Two-electron density-matrix bounds for uracil (C₄H₄N₂O₂), (8e, 8o)

The model geometry is planar Cs, with these bond lengths in Å: C1–O1 1.21; C1–C2 1.45; C1–N2 1.40; C2–C3 1.34; C3–N1 1.36; C4–N1 1.38; C4–O2 1.20; C4–N2 1.37; C2–H1 1.08; C3–H2 1.08; N1–H3 1.01; N2–H4 1.01. Angles: N2–C1–C2 113°, O1–C1–C2 126°, C3–C2–C1 120°, C4–N2–C1 128°, O2–C4–N2 124°, H1–C2–C1 118°, H4–N2–C1 116°, H2–C3–C2 122°, H3–N1–C3 121°. H is the Coulomb Hamiltonian of 8 electrons in the 8 natural orbitals of a ¹A′ CASSCF/6-31G solution, with 25 inner orbitals (21 a′, 4 a″) kept full. This finite model is defined by its integrals in double precision, and its lower bounds say nothing about the continuum.

Orbitals (Cs labels; main atomic weights):
1 (a′): σ(C1–C2, C1–N2); C1 2s 26%, C2 2p 21%, C1 2p 17%
2 (a′): σ(C–C, C–N, N–H); C1 2p 26%, N2 2p 20%, N2 2s 18%
3 (a′): σ(C1–N2, N2–H4); N2 2p 56%, H4 1s 21%
4 (a″): π(C1–O1); O1 2p 68%, C1 2p 28%
5 (a″): π*(C1–O1); C1 2p 54%, O1 2p 31%
6 (a′): σ*(N2–H4); H4 1s 54%, N2 2p 31%
7 (a′): σ*(C1–C2, C1–N2); C1 2s 31%, C1 2p 16%, N2 2p 15%
8 (a′): σ*(C1–C2); C1 2p 44%, C2 2p 22%, C2 2s 14%

The determinant Φ with occupations |22220000⟩ lies at −412.2747 hartree. E is H's lowest singlet eigenvalue, in millihartree (mEh) from there, and −E will be called the correlation energy. How closely does each positivity condition bound E, and what does it forbid?

Energy bounds are rounded outwards (lower ones down, upper ones up). The gaps and percentages that follow come from the printed numbers, and are rounded down where marked ≥.

⟨H⟩ is linear in the one- and two-electron density matrices (the moments), so its minimum under conditions that every state obeys is a lower bound, here certified in interval arithmetic. The minimizing moments are called the optimum. With annihilators a, occupations n = a†a and their total N, ⟨B†B⟩ ≥ 0 for any linear combination B of monomials aa (D), a†a† (Q) or a†a (G). For aaa (T1) or a†aa (T2), the three-electron terms cancel in ⟨B†B + BB†⟩ ≥ 0. The moments are spin-invariant, and obey the sum rules ⟨X(N − 8)⟩ = ⟨XS_z⟩ = 0 for X = 1 or a†a. So the 8 electrons form 10 singlet and 18 triplet pairs, as do the 8 holes. The 616 distinct moments fill blocks of these sizes.
operators | A′ | A″
D, Q, spin 0 | 24 | 12
D, Q, spin 1 | 16 | 12
G, spin 0 | 40 | 24
G, spin 1 | 40 | 24
T1, spin 1/2 | 94 | 74
T1, spin 3/2 | 26 | 30
T2, spin 1/2 | 288 | 224
T2, spin 3/2 | 120 | 104

H couples Φ by V = 174 mEh to a function with occupations |22202000⟩ that lies Δ = 913 above it, so those two alone reach about Δ/2 − √(V² + Δ²/4) = −32. Full CI (924 ¹A′ functions) gives a state Ψ with the leading weights |22220000⟩ 0.943, |22202000⟩ 0.032, |22020200⟩ 0.0042, |11220011⟩ 0.0025, |21120200⟩ 0.0017, |21120110⟩ 0.0017 and occupations 1.987, 1.984, 1.980, 1.933, 0.067, 0.018, 0.017, 0.013. Ψ proves E ≤ −87.5383 and is numerically exact, so a lower bound's gap to that is its own slack. Among cheaper upper bounds, CISD (87 functions) gives −84.2, CISDT (299 functions) gives −84.3 and CISDTQ (625 functions) gives −87.495.

In the ladder, Pauli caps each spin orbital at one electron. An eigenvalue is the least value of a condition's mean square over B with coefficients of norm 1, and the last column has those below −10⁻⁵ of the next two conditions, at each optimum.
conditions | E ≥ | gap | gap over −E | seconds | eigenvalues
D | −4786 | 4698.4617 | 5367% | 0.2 | Q −3.0, G −12
D+Pauli | −3539 | 3451.4617 | 3943% | 0.2 | Q −1.0, G −6.0
DQ | −251.8 | 164.2617 | 188% | 0.2 | G −0.53, T1 −0.14
DG | −96.45 | 8.9117 | 10% | 0.4 | Q −0.025, T1 −0.024
DQG | −93.78 | 6.2417 | 7.1% | 0.5 | T1 −0.0038, T2 −0.0084
DQG+T1 | −88.744 | 1.2057 | 1.4% | 1.0 | T2 −0.0018
DQG+T2 | −87.6119 | 0.0736 | 0.084% | 9.0 | –
DQG+T1+T2 | −87.6119 | 0.0736 | 0.084% | 9.9 | –

D alone lets orbital 2 [σ(C–C, C–N, N–H)] hold 3.57 electrons, and Pauli closes 27% of the D gap.

The D+Pauli optimum violates Q, for example on orbitals 1 [σ(C1–C2, C1–N2)] and 2 [σ(C–C, C–N, N–H)]. Take B₁ = a†₂↑a†₂↓ and B₂ = a†₁↑a†₁↓.
rounded mean of | Ψ | D+Pauli
B₁†B₁ = (1−n₂↑)(1−n₂↓) = 1 − n₂↑ − n₂↓ + n₂↑n₂↓ | 0.003 | 0.995
B₂†B₂ = (1−n₁↑)(1−n₁↓) = 1 − n₁↑ − n₁↓ + n₁↑n₁↓ | 0.003 | 0.014
B₁†B₂ = a₂↓a₂↑a†₁↑a†₁↓ = a†₁↑a†₁↓a₂↓a₂↑ | 0.002 | −1.338
In the last column the cross term's size exceeds the Cauchy–Schwarz limit √(0.995×0.014) = 0.118. For B = B₁ + B₂, ⟨B†B⟩ = 0.995 + 0.014 − 2×1.338 = −1.667, against 0.010 in Ψ. In all, Q closes 95% of the D+Pauli gap. Imposing this 2×2 block alone gives E ≥ −3287, or 7.7% of the gain from Q. All of Q on these 2 orbitals gives E ≥ −3007, or 16% of that gain.

The DQ optimum violates G, for example on orbital 5 [π*(C1–O1)]. For B = a†₅↑a₅↓, B†B = (1−n₅↑)n₅↓ = n₅↓ − n₅↑n₅↓ has the mean 0.001 in Ψ, but −0.022 in that optimum. In all, G closes 96% of the DQ gap. Imposing this inequality alone gives E ≥ −250.6, or 0.8% of the gain from G.

The DG optimum violates Q, for example on orbitals 2 [σ(C–C, C–N, N–H)], 4 [π(C1–O1)] and 5 [π*(C1–O1)]. Take B₁ = a†₂↑a†₂↓ and B₂ = a†₄↑a†₅↓.
rounded mean of | Ψ | DG
B₁†B₁ = (1−n₂↑)(1−n₂↓) = 1 − n₂↑ − n₂↓ + n₂↑n₂↓ | 0.003 | 0.004
B₂†B₂ = (1−n₄↑)(1−n₅↓) = 1 − n₄↑ − n₅↓ + n₄↑n₅↓ | 0.000 | 0.000
B₁†B₂ = a₂↓a₂↑a†₄↑a†₅↓ = a†₄↑a†₅↓a₂↓a₂↑ | 0.000 | −0.008
In the last column B₂ has a mean square of about zero, which by Cauchy–Schwarz leaves no room for such a cross term. For B = B₁ + B₂, ⟨B†B⟩ = 0.004 + 0.000 − 2×0.008 = −0.012, against 0.003 in Ψ. In all, Q closes 30% of the DG gap. Imposing this 2×2 block alone gives E ≥ −96.43, or 0.7% of the gain from Q. All of Q on these 3 orbitals gives E ≥ −96.24, or 7.9% of that gain.

The DQG optimum violates T1, for example on orbitals 2 [σ(C–C, C–N, N–H)], 3 [σ(C1–N2, N2–H4)], 7 [σ*(C1–C2, C1–N2)] and 8 [σ*(C1–C2)]. Take B₁ = a₈↑a₇↑a₃↑ and B₂ = a₈↑a₇↑a₂↑ (braces are anticommutators).
rounded mean of | Ψ | DQG
{B₁†, B₁} = n₃↑n₇↑n₈↑ + (1−n₃↑)(1−n₇↑)(1−n₈↑) = 1 − n₃↑ − n₇↑ − n₈↑ + n₃↑n₇↑ + n₃↑n₈↑ + n₇↑n₈↑ | 0.0066 | 0.0048
{B₂†, B₂} = n₂↑n₇↑n₈↑ + (1−n₂↑)(1−n₇↑)(1−n₈↑) | 0.0018 | −0.0003
{B₁†, B₂} = [n₇↑n₈↑ − (1−n₇↑)(1−n₈↑)]a†₃↑a₂↑ = −(1 − n₇↑ − n₈↑)a†₃↑a₂↑ | −0.0031 | −0.0026
The last column's −0.0003 for B₂ is already impossible, and the cross term makes it worse. For B = B₁ + 2B₂, ⟨B†B + BB†⟩ = 0.0048 − 4×0.0003 − 4×0.0026 = −0.0068, against 0.0014 in Ψ. In all, T1 closes 81% of the DQG gap. Imposing this 2×2 block alone gives E ≥ −93.64, or 2.8% of the gain from T1. All of T1 on these 4 orbitals gives E ≥ −93.62, or 3.2% of that gain.

The DQG optimum violates T2, for example on orbitals 1 [σ(C1–C2, C1–N2)], 4 [π(C1–O1)], 5 [π*(C1–O1)] and 7 [σ*(C1–C2, C1–N2)]. Take B₁ = a†₁↓a₄↓a₄↑ and B₂ = a†₇↑a₅↑a₄↑.
rounded mean of | Ψ | DQG
{B₁†, B₁} = (1−n₁↓)n₄↑n₄↓ + n₁↓(1−n₄↑)(1−n₄↓) = n₁↓ − n₁↓n₄↑ − n₁↓n₄↓ + n₄↑n₄↓ | 0.0383 | 0.0383
{B₂†, B₂} = n₄↑n₅↑(1−n₇↑) + (1−n₄↑)(1−n₅↑)n₇↑ | 0.0007 | 0.0000
{B₁†, B₂} = [n₄↑ + (1−n₄↑)]a†₄↓a†₇↑a₅↑a₁↓ = a†₄↓a†₇↑a₅↑a₁↓ | 0.0032 | 0.0065
In the last column B₂ has a mean square of about zero, which by Cauchy–Schwarz leaves no room for such a cross term. For B = B₁ − 4B₂, ⟨B†B + BB†⟩ = 0.0383 + 16×0.0000 − 8×0.0065 = −0.0137, against 0.0239 in Ψ. In all, T2 closes 99% of the DQG gap. Imposing this 2×2 block alone gives E ≥ −93.69, or 1.5% of the gain from T2. All of T2 on these 4 orbitals gives E ≥ −93.24, or 8.8% of that gain.

T2 closes 94% of the DQG+T1 gap. Its eigenvalue −0.0018 at that optimum belongs to B = 0.49 n₅↓a₄↑ + 0.49 n₅↑a₄↑ − 0.46 n₄↓a₄↑ − 0.26 a†₄↓a₅↓a₅↑ + 0.21 n₃↓a₄↑ + …

The optima's moments, here and above, are uncertified. In this selection, n with no arrow counts both spins.
rounded mean of | Ψ | DQG+T1+T2 | DQG+T1 | DQG | DQ
n₁ | 1.987 | 1.987 | 1.987 | 1.983 | 1.932
n₂ | 1.984 | 1.984 | 1.984 | 1.983 | 1.924
n₃ | 1.980 | 1.980 | 1.978 | 1.980 | 1.911
n₄ | 1.933 | 1.933 | 1.933 | 1.929 | 1.902
n₅ | 0.067 | 0.067 | 0.068 | 0.071 | 0.098
n₆ | 0.018 | 0.018 | 0.019 | 0.020 | 0.095
n₇ | 0.017 | 0.017 | 0.018 | 0.017 | 0.071
n₈ | 0.013 | 0.013 | 0.013 | 0.016 | 0.066
a†₅↑a†₅↓a₄↓a₄↑ | −0.177 | −0.177 | −0.178 | −0.180 | −0.260
a†₆↑a†₆↓a₃↓a₃↑ | −0.066 | −0.066 | −0.069 | −0.072 | −0.159
a†₇↑a†₇↓a₁↓a₁↑ | −0.041 | −0.041 | −0.043 | −0.049 | −0.117

So −87.6119 ≤ E ≤ −87.5383. CISD provably holds at least 84.2/93.78 ≥ 89.7% of the correlation energy by DQG, and 84.2/87.6119 ≥ 96.1% by DQG+T1+T2.